# Second-order perturbation theory made rigorous with dressed annihilators: one C–C π bond and one C–H σ bond of cyclopentadienone with its C5–H9 bond stretched to 1.20 Å

Cyclopentadienone (C₅H₄O, SMILES O=C1C=CC=C1, with its heavy atoms numbered from the left), with its C5–H9 bond stretched from 1.08 to 1.20 Å. Bond lengths in Å: C5–C6 1.33. We keep 4 electrons in 4 localized RHF/6-31G orbitals, and freeze the other 38. Filled in the mean field: 1 = σ(C5–H9), 2 = π(C5–C6). Empty: 3 = π*(C5–C6), 4 = σ*(C5–H9).

H = Σ h_pq E_pq + ½ Σ (pq|rs) (E_pq E_rs − δ_qr E_ps), where E_pq = a†_p↑ a_q↑ + a†_p↓ a_q↓. It is defined by these rounded integrals, in millihartree, with h_pq = h_qp and (pq|rs) = (qp|rs) = (rs|pq). Any others are zero.
h11 = −2006, h22 = −1546, h33 = −1298, h44 = −1252, h14 = −154, h23 = −189
(11|11) = 653, (11|22) = 350, (11|33) = 391, (11|44) = 622, (22|22) = 442, (22|33) = 456, (22|44) = 348, (33|33) = 496, (33|44) = 391, (44|44) = 641
(12|12) = 17, (13|13) = 27, (14|14) = 162, (23|23) = 135, (24|24) = 11, (34|34) = 19
(11|14) = 12, (11|23) = 109, (22|14) = 77, (22|23) = −8, (33|14) = 96, (33|23) = 10, (44|14) = −6, (44|23) = 107
(12|13) = 20, (12|24) = 12, (12|34) = 16, (13|24) = 15, (13|34) = 21, (14|23) = 39, (24|34) = 14

Proved bounds are rounded outwards, and the gaps between them come from the printed numbers. Means, estimates and other approximate numbers below are rounded one at a time, so a list of them can miss its exact total in the last digit, and one that shows as zero may just be small.

The aim is to bound the lowest energy E of 4 electrons from below. The plan, which follows Hastings, is to square operators that annihilate the ground state to first order in the repulsion. Write E12 for E_pq with p = 1 and q = 2, n1 = E11, T12 = E12 + E21, a1 = a_1↑ and |A|² = A†A.

## Normal order about the mean field

The mean-field determinant Φ = |2200⟩ has the energy −4643, which is worked out below. Let i and j run over its filled orbitals and a and b over its empty ones, and count holes and excited electrons by x1 = 2 − n1, x2 = 2 − n2, x3 = n3 and x4 = n4. Then
H = −4643 + F + V + V† + W,
where V = ½ Σ (ia|jb) E_ai E_bj excites two electrons:
V = 13.5 E31² + 15 E31E42 + 81 E41² + 39 E41E32 + 67.5 E32² + 5.5 E42²
W is the rest of the repulsion, written with operators X_pq (p ≤ q) that give zero on Φ: the de-excitations E_ia, the T_ij and T_ab, and δn_p, which is n_p less its value in Φ. It is Σ (pq|rs) X_pq† X_rs, with a factor ½ on each term in which neither X is a de-excitation. That leaves a one-electron operator F. It is the Fock operator, measured from Φ,
670 x1 + 421 x2 + 234 x3 + 515 x4 + T23
less the self-repulsion that W gives to a single hole or excited electron, which is ½ Σ_k (ik|kj) or ½ Σ_c (ac|cb), summed over the orbitals on its own side:
F = 335 x1 + 191.5 x2 − 23.5 x3 + 185 x4 + T23

## A trial state

H is small enough to diagonalize numerically, so we use the ground state and its energy to choose a short trial state, allowing up to seven configurations and 26 determinants in all. For an upper bound, mix these configurations, where |2200⟩ means a†_1↑ a†_1↓ a†_2↑ a†_2↓ acting on the vacuum, and so on:
φ1 = |2200⟩
φ2 = |2020⟩
φ3 = |0202⟩
φ4 = |↑↓↑↓⟩ − |↑↓↓↑⟩ − |↓↑↑↓⟩ + |↓↑↓↑⟩
φ5 = |0022⟩
φ6 = |0220⟩
The determinant |2200⟩ has the energy −2·2006 − 2·1546 + 653 + 442 + 4·350 − 2·17 = −4643. By the Slater–Condon rules, the lower triangle of ⟨φi|H + 4643|φj⟩ is
φ1: 0
φ2: 135, 694
φ3: 162, 0, 1500
φ4: −108, −14, −14, 3870
φ5: 0, 162, 135, −108, 2206
φ6: 27, 17, 19, 34, 11, 1447
Take ψ = 100 φ1 − 19 φ2 − 11 φ3 + 3 φ4 + 2 φ5 − 2 φ6. Then ⟨ψ|H + 4643|ψ⟩ = −478920 and ⟨ψ|ψ⟩ = 10526, so E ≤ −4643 − 478920/10526 ≤ −4688.4.

For comparison, second-order perturbation theory lowers the energy by Σ (ia|jb)(2 (ia|jb) − (ib|ja))/(ε_a + ε_b − ε_i − ε_j). With the diagonal of the Fock matrix as ε, and one term for each set of orbitals, that is 729/1808 + 4644/1840 + 26244/2370 + 18225/1310 + 121/1872 ≈ 28.0. It is an estimate, and not a bound in either direction.

## Dropping the rest of the repulsion

W gives zero on Φ, so dropping it costs nothing at first order. But it has to be nonnegative, and the factor ½, or the rounding of the integrals, can spoil that. Here |E13|² has the coefficient 27, T34² has 9.5 and each of their cross terms 21, whose square is more than the product. Add a little of some |X|², and pay for that out of F, using |E_ia|² ≤ x_i + x_a, δn_p² ≤ 2 x_p, and T_pq² ≤ 2 x_p + 2 x_q for two filled or two empty orbitals. Where W has some to spare, it can give to F instead, because an integer q has q² ≥ ±q. We tune these amounts numerically for the best bound, together with the weights of the squares in the next section.

Since the δn add up to zero, δn4 can be eliminated, and an exact Cholesky factorization of the coefficients then shows that
W + 6 δn4² + 7 T12² + 16|E13|² + 11|E24|² + 8 T34² − 18 δn1² − 8 δn2² ≥ 0.
The terms after W are at most 12 x1 + 17 x2 + 32 x3 + 39 x4, which comes out of F.

## Dressing the annihilators

To first order the ground state is (1 − ½ Σ t_iajb E_ai E_bj) Φ, for some amplitudes t. To that order it is annihilated by a_a + θ_a and by a_i† + θ_i, where
θ_a = Σ t_iajb a_i E_bj (summed over i, j, b) and θ_i = −Σ t_iajb a_a† E_bj (summed over a, j, b).
Square each of these with a weight w_p, and add its partner w_p |θ_p†|², and the same for spin down. The squares contain w_p x_p, which comes out of F. Their cross terms add up to exactly V + V† if
t_iajb = (ia|jb)/(w_i + w_a + w_j + w_b).
What remains is the anticommutator w_p (θ†θ + θθ†), in which the partner has cancelled the terms with six fermion operators. To bound it, expand θ = Σ c_m m, where each m is a different product of three operators that create holes or excited electrons. Each m†m + mm† is at most 1. If m and m′ have no factor in common, m† anticommutes with m′. If they share one or two factors, their cross terms are at most ½ |c c′| or |c c′| times the number of holes and excited electrons in the spin orbitals that they don't share.

The constants add up to the second-order formula with w_a in place of ε_a and −w_i in place of ε_i, so the weights should be as large as F allows. Its coefficients of x, after paying for W, are (323, 174.5, −55.5, 146). There are as many holes as excited electrons, so a chemical potential can move any amount from one side to the other. Only the sums w_i + w_a matter, and the tightest limit is about w2 + w3 ≤ 119. It can be worth exceeding a limit, but then the leftover one-electron operator goes negative, and that is paid for below. To avoid that, some must also be kept back for the cross terms, and a term b T_pq between two filled or two empty orbitals needs the amounts kept back from them to have a product of about b² or more. We alternate between tuning and adjusting what is kept back for the cross terms, and stop after three adjustments. Tuning the weights numerically, together with the changes to W, gives
w1 = 192, w2 = 41, w3 = 41, w4 = 243
The second-order formula then gives 729/466 + 4644/517 + 26244/870 + 18225/164 + 121/568 ≈ 152.1.
With Σ for the sum over the two spins, and rounding up,
θ1 = −(27/466) a3†E31 − (15/517) a3†E42 − (162/870) a4†E41 − (39/517) a4†E32
192 Σ (θ1†θ1 + θ1θ1†) ≤ 18 + 3.6 x1 + 4.5 x2 + 6.8 x3 + 6.3 x4
θ2 = −(39/517) a3†E41 − (135/164) a3†E32 − (15/517) a4†E31 − (11/568) a4†E42
41 Σ (θ2†θ2 + θ2θ2†) ≤ 56.4 + 2.9 x1 + 2.7 x2 + 3.5 x3 + 3.5 x4
θ3 = (27/466) a1E31 + (15/517) a1E42 + (39/517) a2E41 + (135/164) a2E32
41 Σ (θ3†θ3 + θ3θ3†) ≤ 56.6 + 5 x1 + 4.9 x2 + 2.8 x3 + 3 x4
θ4 = (162/870) a1E41 + (39/517) a1E32 + (15/517) a2E31 + (11/568) a2E42
243 Σ (θ4†θ4 + θ4θ4†) ≤ 21.3 + 5.6 x1 + 6.1 x2 + 5 x3 + 3.8 x4

Subtracting all this leaves the one-electron operator
113.9 x1 + 115.3 x2 − 114.6 x3 − 113.6 x4 + T23
It is zero in Φ. Filling the lowest eigenvectors of its matrix, with their eigenvalues bounded in exact arithmetic, shows that it is never below −1.5. Hence
E ≥ −4643 − 18 − 56.4 − 56.6 − 21.3 − 1.5 = −4796.8

The lower bound is at most 108.4 below the upper bound. Evaluating each nonnegative part in ψ shows where that slack lies.

| part | slack |
| --- | --- |
| the squares of the dressed operators | 73.4 |
| their partners | 4.5 |
| the bounds on the anticommutators | 4.3 |
| the dropped W, and the bounds on the terms added to it | 24.5 |
| the leftover one-electron operator | 1.6 |
| rounding of the total and of the rows above | 0.1 |

We also tried keeping parts of |E14|² and |E23|² back from W and dressing them too, but that raised the bound by only about 2.5, so we stay with the simpler proof. For such a try we roughly estimate each de-excitation's gain, and take up to four, in the order of their orbitals, from those whose estimates are over 8% of the largest.

## Result

So −4796.8 ≤ E ≤ −4688.4 is proved for this Hamiltonian. The window is 108.4 millihartree wide, against the 45.4 by which the upper bound lies below the mean-field determinant. Diagonalizing in floating point gives E ≈ −4688.8, which isn't part of the proof.

# The same method for two Ge–H σ bonds of germane

Germane (GeH₄, SMILES [GeH4]). Bond lengths in Å: Ge–H2, Ge–H5 1.48. We keep 4 electrons in 4 localized RHF/def2-SVP orbitals, and freeze the other 32. Filled in the mean field: 1 = σ(Ge–H2), 2 = σ(Ge–H5). Empty: 3 = σ*(Ge–H2), 4 = σ*(Ge–H5).

H = Σ h_pq E_pq + ½ Σ (pq|rs) (E_pq E_rs − δ_qr E_ps), where E_pq = a†_p↑ a_q↑ + a†_p↓ a_q↓. It is defined by these rounded integrals, in units of 10 millihartree, with h_pq = h_qp and (pq|rs) = (qp|rs) = (rs|pq). Any others are zero.
h11 = −166, h22 = −166, h33 = −101, h44 = −101, h12 = −8, h13 = 2, h14 = −6, h23 = −6, h24 = 2, h34 = −7
(11|11) = 58, (11|22) = 27, (11|33) = 48, (11|44) = 29, (22|22) = 58, (22|33) = 29, (22|44) = 48, (33|33) = 45, (33|44) = 30, (44|44) = 45
(12|12) = 1, (13|13) = 11, (14|14) = 2, (23|23) = 2, (24|24) = 11, (34|34) = 2
(11|12) = 1, (11|13) = −9, (11|23) = 3, (11|24) = 4, (11|34) = 2, (22|12) = 1, (22|13) = 4, (22|14) = 3, (22|24) = −9, (22|34) = 2, (33|13) = −7, (33|23) = 2, (33|24) = 4, (33|34) = 1, (44|13) = 4, (44|14) = 2, (44|24) = −7, (44|34) = 1
(12|13) = 1, (12|14) = 1, (12|23) = 1, (12|24) = 1, (12|34) = 1, (13|14) = 1, (13|23) = −1, (13|24) = 1, (13|34) = −1, (14|23) = 1, (14|24) = −1, (14|34) = 1, (23|24) = 1, (23|34) = 1, (24|34) = −1

The aim is to bound the lowest energy E of 4 electrons from below.

## Normal order about the mean field

The mean-field determinant Φ = |2200⟩ has the energy −442, which is worked out below. Let i and j run over its filled orbitals and a and b over its empty ones, and count holes and excited electrons by x1 = 2 − n1, x2 = 2 − n2, x3 = n3 and x4 = n4. Then
H = −442 + F + V + V† + W,
where V = ½ Σ (ia|jb) E_ai E_bj excites two electrons:
V = 5.5 E31² + E31E41 − E31E32 + E31E42 + E41² + E41E32 − E41E42 + E32² + E32E42 + 5.5 E42²
W is the rest of the repulsion, written with operators X_pq (p ≤ q) that give zero on Φ: the de-excitations E_ia, the T_ij and T_ab, and δn_p, which is n_p less its value in Φ. That leaves a one-electron operator F. It is the Fock operator, measured from Φ,
55 x1 + 55 x2 + 40 x3 + 40 x4 − 6 T12 − T14 − T23 − T34
less the self-repulsion that W gives to a single hole or excited electron, which is ½ Σ_k (ik|kj) or ½ Σ_c (ac|cb), summed over the orbitals on its own side:
F = 25.5 x1 + 25.5 x2 + 16.5 x3 + 16.5 x4 − 5 T12 − T14 − T23 − 2 T34

## A trial state

H is small enough to diagonalize numerically, so we use the ground state and its energy to choose a short trial state, allowing up to seven configurations and 26 determinants in all. For an upper bound, mix these configurations, where |↑↓02⟩ means a†_1↑ a†_2↓ a†_4↑ a†_4↓ acting on the vacuum, and so on:
φ1 = |2200⟩
φ2 = |2002⟩ + |0220⟩
φ3 = |↑↓20⟩ − |↓↑20⟩ + |↑↓02⟩ − |↓↑02⟩
φ4 = |2↑↓0⟩ − |2↓↑0⟩ + |↑20↓⟩ − |↓20↑⟩
φ5 = |20↑↓⟩ − |20↓↑⟩ + |02↑↓⟩ − |02↓↑⟩
φ6 = |2020⟩ + |0202⟩
The determinant |2200⟩ has the energy −2·166 − 2·166 + 58 + 58 + 4·27 − 2·1 = −442. By the Slater–Condon rules, the lower triangle of ⟨φi|H + 442|φj⟩ is
φ1: 0
φ2: 22, 246
φ3: 4, −24, 496
φ4: −4, −8, 44, 284
φ5: 4, −12, 8, 52, 560
φ6: 4, 6, −24, 4, −12, 362
Take ψ = 200 φ1 − 18 φ2 − 3 φ3 + 3 φ4 − 2 φ5 − 2 φ6. Then ⟨ψ|H + 442|ψ⟩ = −87900 and ⟨ψ|ψ⟩ = 40744, so E ≤ −442 − 87900/40744 ≤ −444.15.

For comparison, second-order perturbation theory lowers the energy by Σ (ia|jb)(2 (ia|jb) − (ib|ja))/(ε_a + ε_b − ε_i − ε_j). With the diagonal of the Fock matrix as ε, and one term for each set of orbitals, that is 121/190 + 2/190 + 2/190 + 4/190 + 4/190 + 2/190 + 4/190 + 2/190 + 121/190 ≈ 1.38.

## Dropping the rest of the repulsion

W gives zero on Φ, so dropping it costs nothing at first order. But it has to be nonnegative, and the factor ½, or the rounding of the integrals, can spoil that. Add a little of some |X|², and pay for that out of F, using |E_ia|² ≤ x_i + x_a, δn_p² ≤ 2 x_p, and T_pq² ≤ 2 x_p + 2 x_q for two filled or two empty orbitals. Where W has some to spare, it can give to F instead, because an integer q has q² ≥ ±q.

Since the δn add up to zero, δn4 can be eliminated, and an exact Cholesky factorization of the coefficients then shows that
W + δn3² + δn4² + 0.4 T12² + 5.3|E13|² + 0.6|E14|² + 0.6|E23|² + 5.3|E24|² − 2.3 δn1² − 2.3 δn2² ≥ 0.
The terms after W are at most 4.4 x1 + 4.4 x2 + 7.9 x3 + 7.9 x4, which comes out of F.

## Dressing the annihilators

The constants add up to the second-order formula with w_a in place of ε_a and −w_i in place of ε_i, so the weights should be as large as F allows. Its coefficients of x, after paying for W, are (21.1, 21.1, 8.6, 8.6). Only the sums w_i + w_a matter, and the tightest limit is about w1 + w3 ≤ 29.7. It can be worth exceeding a limit, but then the leftover one-electron operator goes negative, and that is paid for below. Tuning the weights numerically, together with the changes to W, gives
w1 = 10, w2 = 10, w3 = 10, w4 = 10
The second-order formula then gives 121/40 + 2/40 + 2/40 + 4/40 + 4/40 + 2/40 + 4/40 + 2/40 + 121/40 ≈ 6.55.
With Σ for the sum over the two spins, and rounding up,
θ1 = −(11/40) a3†E31 − (1/40) a3†E41 + (1/40) a3†E32 − (1/40) a3†E42 − (1/40) a4†E31 − (2/40) a4†E41 − (1/40) a4†E32 + (1/40) a4†E42
10 Σ (θ1†θ1 + θ1θ1†) ≤ 1.64 + 0.19 x1 + 0.19 x2 + 0.44 x3 + 0.44 x4
θ2 = (1/40) a3†E31 − (1/40) a3†E41 − (2/40) a3†E32 − (1/40) a3†E42 − (1/40) a4†E31 + (1/40) a4†E41 − (1/40) a4†E32 − (11/40) a4†E42
10 Σ (θ2†θ2 + θ2θ2†) ≤ 1.64 + 0.19 x1 + 0.19 x2 + 0.44 x3 + 0.44 x4
θ3 = (11/40) a1E31 + (1/40) a1E41 − (1/40) a1E32 + (1/40) a1E42 − (1/40) a2E31 + (1/40) a2E41 + (2/40) a2E32 + (1/40) a2E42
10 Σ (θ3†θ3 + θ3θ3†) ≤ 1.64 + 0.44 x1 + 0.44 x2 + 0.19 x3 + 0.19 x4
θ4 = (1/40) a1E31 + (2/40) a1E41 + (1/40) a1E32 − (1/40) a1E42 + (1/40) a2E31 − (1/40) a2E41 + (1/40) a2E32 + (11/40) a2E42
10 Σ (θ4†θ4 + θ4θ4†) ≤ 1.64 + 0.44 x1 + 0.44 x2 + 0.19 x3 + 0.19 x4

Subtracting all this leaves the one-electron operator
9.84 x1 + 9.84 x2 − 2.66 x3 − 2.66 x4 − 5 T12 − T14 − T23 − 2 T34
It is zero in Φ. Filling the lowest eigenvectors of its matrix, with their eigenvalues bounded in exact arithmetic, shows that it is never below −0.65. Hence
E ≥ −442 − 1.64 − 1.64 − 1.64 − 1.64 − 0.65 = −449.21

The lower bound is at most 5.06 below the upper bound.

| part | slack |
| --- | --- |
| the squares of the dressed operators | 3.03 |
| their partners | 0.06 |
| the bounds on the anticommutators | 0.11 |
| the dropped W, and the bounds on the terms added to it | 1.14 |
| the leftover one-electron operator | 0.71 |
| rounding of the total and of the rows above | 0.01 |

We also tried keeping parts of |E13|² and |E24|² back from W and dressing them too, but tuning showed that little or nothing is worth keeping, so we stay with the simpler proof.

## Result

So −449.21 ≤ E ≤ −444.15 is proved for this Hamiltonian. The window is 5.06 wide (about 51 millihartree), against the 2.15 by which the upper bound lies below the mean-field determinant. Diagonalizing in floating point gives E ≈ −444.20, which isn't part of the proof.

# The same method for one C–H σ bond and one Ge–H σ bond of methylgermane

Methylgermane (CH₆Ge, SMILES C[GeH3]). Bond lengths in Å: C–H5 1.09; Ge–H6 1.49. We keep 4 electrons in 4 localized RHF/def2-SVP orbitals, and freeze the other 40. Filled in the mean field: 1 = σ(C–H5), 2 = σ(Ge–H6). Empty: 3 = σ*(Ge–H6), 4 = σ*(C–H5).

H = Σ h_pq E_pq + ½ Σ (pq|rs) (E_pq E_rs − δ_qr E_ps), where E_pq = a†_p↑ a_q↑ + a†_p↓ a_q↓. It is defined by these rounded integrals, in units of 10 millihartree, with h_pq = h_qp and (pq|rs) = (qp|rs) = (rs|pq). Any others are zero.
h11 = −168, h22 = −146, h33 = −82, h44 = −81, h12 = 1, h13 = −1, h14 = −4, h23 = 5, h34 = 3
(11|11) = 69, (11|22) = 17, (11|33) = 20, (11|44) = 63, (22|22) = 58, (22|33) = 48, (22|44) = 17, (33|33) = 45, (33|44) = 20, (44|44) = 63
(13|13) = 1, (14|14) = 15, (23|23) = 11
(11|13) = 4, (11|23) = 2, (11|24) = −1, (11|34) = 1, (22|13) = −1, (22|14) = 2, (22|23) = −9, (22|24) = 1, (22|34) = −1, (33|13) = −1, (33|14) = 2, (33|23) = −7, (33|24) = 1, (33|34) = −1, (44|13) = 3, (44|14) = −1, (44|23) = 2, (44|24) = −1, (44|34) = 1
(14|34) = 1, (23|24) = −1, (23|34) = 1

The aim is to bound the lowest energy E of 4 electrons from below.

## Normal order about the mean field

The mean-field determinant Φ = |2200⟩ has the energy −433, which is worked out below. Let i and j run over its filled orbitals and a and b over its empty ones, and count holes and excited electrons by x1 = 2 − n1, x2 = 2 − n2, x3 = n3 and x4 = n4. Then
H = −433 + F + V + V† + W,
where V = ½ Σ (ia|jb) E_ai E_bj excites two electrons:
V = 0.5 E31² + 7.5 E41² + 5.5 E32² − E32E42
W is the rest of the repulsion, written with operators X_pq (p ≤ q) that give zero on Φ: the de-excitations E_ia, the T_ij and T_ab, and δn_p, which is n_p less its value in Φ. That leaves a one-electron operator F. It is the Fock operator, measured from Φ,
65 x1 + 54 x2 + 42 x3 + 64 x4 + T12 + T13 − T24 + 4 T34
less the self-repulsion that W gives to a single hole or excited electron, which is ½ Σ_k (ik|kj) or ½ Σ_c (ac|cb), summed over the orbitals on its own side:
F = 30.5 x1 + 25 x2 + 19.5 x3 + 32.5 x4 + T12 + T13 − T24 + 4 T34

## A trial state

H is small enough to diagonalize numerically, so we use the ground state and its energy to choose a short trial state, allowing up to seven configurations and 26 determinants in all. For an upper bound, mix these configurations, where |2↑0↓⟩ means a†_1↑ a†_1↓ a†_2↑ a†_4↓ acting on the vacuum, and so on:
φ1 = |2200⟩
φ2 = |0202⟩
φ3 = |2020⟩
φ4 = |2↑0↓⟩ − |2↓0↑⟩
φ5 = |↑2↓0⟩ − |↓2↑0⟩
The determinant |2200⟩ has the energy −2·168 − 2·146 + 69 + 58 + 4·17 = −433. By the Slater–Condon rules, the lower triangle of ⟨φi|H + 433|φj⟩ is
φ1: 0
φ2: 15, 168
φ3: 11, 0, 125
φ4: −2, 0, 2, 202
φ5: 2, 2, 0, 0, 178
Take ψ = 100 φ1 − 9 φ2 − 9 φ3 + φ4 − φ5. Then ⟨ψ|H + 433|ψ⟩ = −23487 and ⟨ψ|ψ⟩ = 10166, so E ≤ −433 − 23487/10166 ≤ −435.31.

For comparison, second-order perturbation theory lowers the energy by Σ (ia|jb)(2 (ia|jb) − (ib|ja))/(ε_a + ε_b − ε_i − ε_j). With the diagonal of the Fock matrix as ε, and one term for each set of orbitals, that is 1/214 + 225/258 + 121/192 + 2/214 ≈ 1.52.

## Dropping the rest of the repulsion

W gives zero on Φ, so dropping it costs nothing at first order. But it has to be nonnegative, and the factor ½, or the rounding of the integrals, can spoil that. Here |E23|² has the coefficient 11, |E24|² has 0 and each of their cross terms −1, whose square is more than the product. Add a little of some |X|², and pay for that out of F, using |E_ia|² ≤ x_i + x_a, δn_p² ≤ 2 x_p, and T_pq² ≤ 2 x_p + 2 x_q for two filled or two empty orbitals. Where W has some to spare, it can give to F instead, because an integer q has q² ≥ ±q.

Since the δn add up to zero, δn4 can be eliminated, and an exact Cholesky factorization of the coefficients then shows that
W + 0.5|E13|² + 0.7|E24|² + 0.4 T34² − 2 δn2² − 2.1 δn4² ≥ 0.
The terms after W are at most 0.5 x1 − 1.3 x2 + 1.3 x3 − 0.6 x4, which comes out of F.

## Dressing the annihilators

The constants add up to the second-order formula with w_a in place of ε_a and −w_i in place of ε_i, so the weights should be as large as F allows. Its coefficients of x, after paying for W, are (30, 26.3, 18.2, 33.1). Only the sums w_i + w_a matter, and the tightest limit is about w2 + w3 ≤ 44.5. It can be worth exceeding a limit, but then the leftover one-electron operator goes negative, and that is paid for below. Tuning the weights numerically, together with the changes to W, gives
w1 = 20, w2 = 18, w3 = 18, w4 = 31
The second-order formula then gives 1/76 + 225/102 + 121/72 + 2/85 ≈ 3.92.
With Σ for the sum over the two spins, and rounding up,
θ1 = −(1/76) a3†E31 − (15/102) a4†E41
20 Σ (θ1†θ1 + θ1θ1†) ≤ 0.88 + 0.04 x3 + 0.04 x4
θ2 = −(11/72) a3†E32 + (1/85) a3†E42 + (1/85) a4†E32
18 Σ (θ2†θ2 + θ2θ2†) ≤ 0.86 + 0.07 x3 + 0.07 x4
θ3 = (1/76) a1E31 + (11/72) a2E32 − (1/85) a2E42
18 Σ (θ3†θ3 + θ3θ3†) ≤ 0.86 + 0.04 x1 + 0.04 x2 + 0.04 x3 + 0.04 x4
θ4 = (15/102) a1E41 − (1/85) a2E32
31 Σ (θ4†θ4 + θ4θ4†) ≤ 1.35

Subtracting all this leaves the one-electron operator
9.96 x1 + 8.26 x2 + 0.05 x3 + 1.95 x4 + T12 + T13 − T24 + 4 T34
It is zero in Φ. Filling the lowest eigenvectors of its matrix, with their eigenvalues bounded in exact arithmetic, shows that it is never below −0.52. Hence
E ≥ −433 − 0.88 − 0.86 − 0.86 − 1.35 − 0.52 = −437.47

The lower bound is at most 2.16 below the upper bound.

| part | slack |
| --- | --- |
| the squares of the dressed operators | 0.69 |
| their partners | 0.03 |
| the bounds on the anticommutators | 0.03 |
| the dropped W, and the bounds on the terms added to it | 0.64 |
| the leftover one-electron operator | 0.77 |

## Dressing the de-excitations too

The squares would vanish on the ground state, to first order, if their amplitudes were right. But moving the pair from 1 to 4 has t ≈ 0.15, against 0.090 in ψ, because its denominator is too small. The dropped W contains (ia|ia) |E_ia|², which repels the state in which both electrons have moved from i to a. So keep a part k |E_ia|² back from W, and dress it as well. Between the occupations (2, 0) and (0, 2) of i and a, |E_ia|² + t (E_ai² + E_ia²) + 2t² is at least the square 2 (t, 1)ᵀ(t, 1), and elsewhere it is nonnegative. That adds 2k to the denominator D = 2 w_i + 2 w_a of this one amplitude. If all of K = (ia|ia) could be kept, the gain would be K²/D − K²/(D + 2K).

| i → a | K | D | estimated gain |
| --- | --- | --- | --- |
| 1 → 3 | 1 | 76 | 0.00 |
| 1 → 4 | 15 | 102 | 0.50 |
| 2 → 3 | 11 | 72 | 0.39 |

But the more is kept, the more it costs to keep the rest of W nonnegative. In this step we consider only the de-excitations whose estimated gains are over 8% of the largest, and at most the first four of those. Try it for 1 → 4 and 2 → 3. Tuning everything again gives k = 11.8 for 1 → 4 and k = 5.3 for 2 → 3.

Since the δn add up to zero, δn4 can be eliminated, and an exact Cholesky factorization of the coefficients then shows that
W − 11.8|E14|² − 5.3|E23|² + 0.3|E13|² + 0.7|E24|² + T34² − 1.5 δn2² − 1.1 δn4² ≥ 0.
Apart from those kept back, the terms after W are at most 0.3 x1 − 0.8 x2 + 2.3 x3 + 1.6 x4, which comes out of F.

The weights from the same tuning are
w1 = 19, w2 = 17, w3 = 17, w4 = 28
for which the second-order formula gives 1/72 + 225/117.6 + 121/78.6 + 2/79 ≈ 3.49.
With the new denominators in the θ,
19 Σ (θ1†θ1 + θ1θ1†) ≤ 0.63 + 0.04 x3 + 0.04 x4
17 Σ (θ2†θ2 + θ2θ2†) ≤ 0.68 + 0.07 x3 + 0.07 x4
17 Σ (θ3†θ3 + θ3θ3†) ≤ 0.68 + 0.04 x1 + 0.04 x2 + 0.04 x3 + 0.04 x4
28 Σ (θ4†θ4 + θ4θ4†) ≤ 0.93
11.8 (|E14|² + (15/117.6)(E41² + E14²)) ≥ −0.39
5.3 (|E23|² + (11/78.6)(E32² + E23²)) ≥ −0.21

Subtracting all this leaves the one-electron operator
11.16 x1 + 8.76 x2 + 0.05 x3 + 2.75 x4 + T12 + T13 − T24 + 4 T34
It is zero in Φ. Filling the lowest eigenvectors of its matrix, with their eigenvalues bounded in exact arithmetic, shows that it is never below −0.44. Hence
E ≥ −433 − 0.63 − 0.68 − 0.68 − 0.93 − 0.39 − 0.21 − 0.44 = −436.96

The lower bound is at most 1.65 below the upper bound.

| part | slack |
| --- | --- |
| the squares of the dressed operators | 0.37 |
| their partners | 0.02 |
| the bounds on the anticommutators | 0.03 |
| the dressed E14 | 0.05 |
| the dressed E23 | 0.03 |
| the dropped W, and the bounds on the terms added to it | 0.42 |
| the leftover one-electron operator | 0.73 |

## Result

So −436.96 ≤ E ≤ −435.31 is proved for this Hamiltonian. The window is 1.65 wide (about 17 millihartree), against the 2.31 by which the upper bound lies below the mean-field determinant. Diagonalizing in floating point gives E ≈ −435.35, which isn't part of the proof.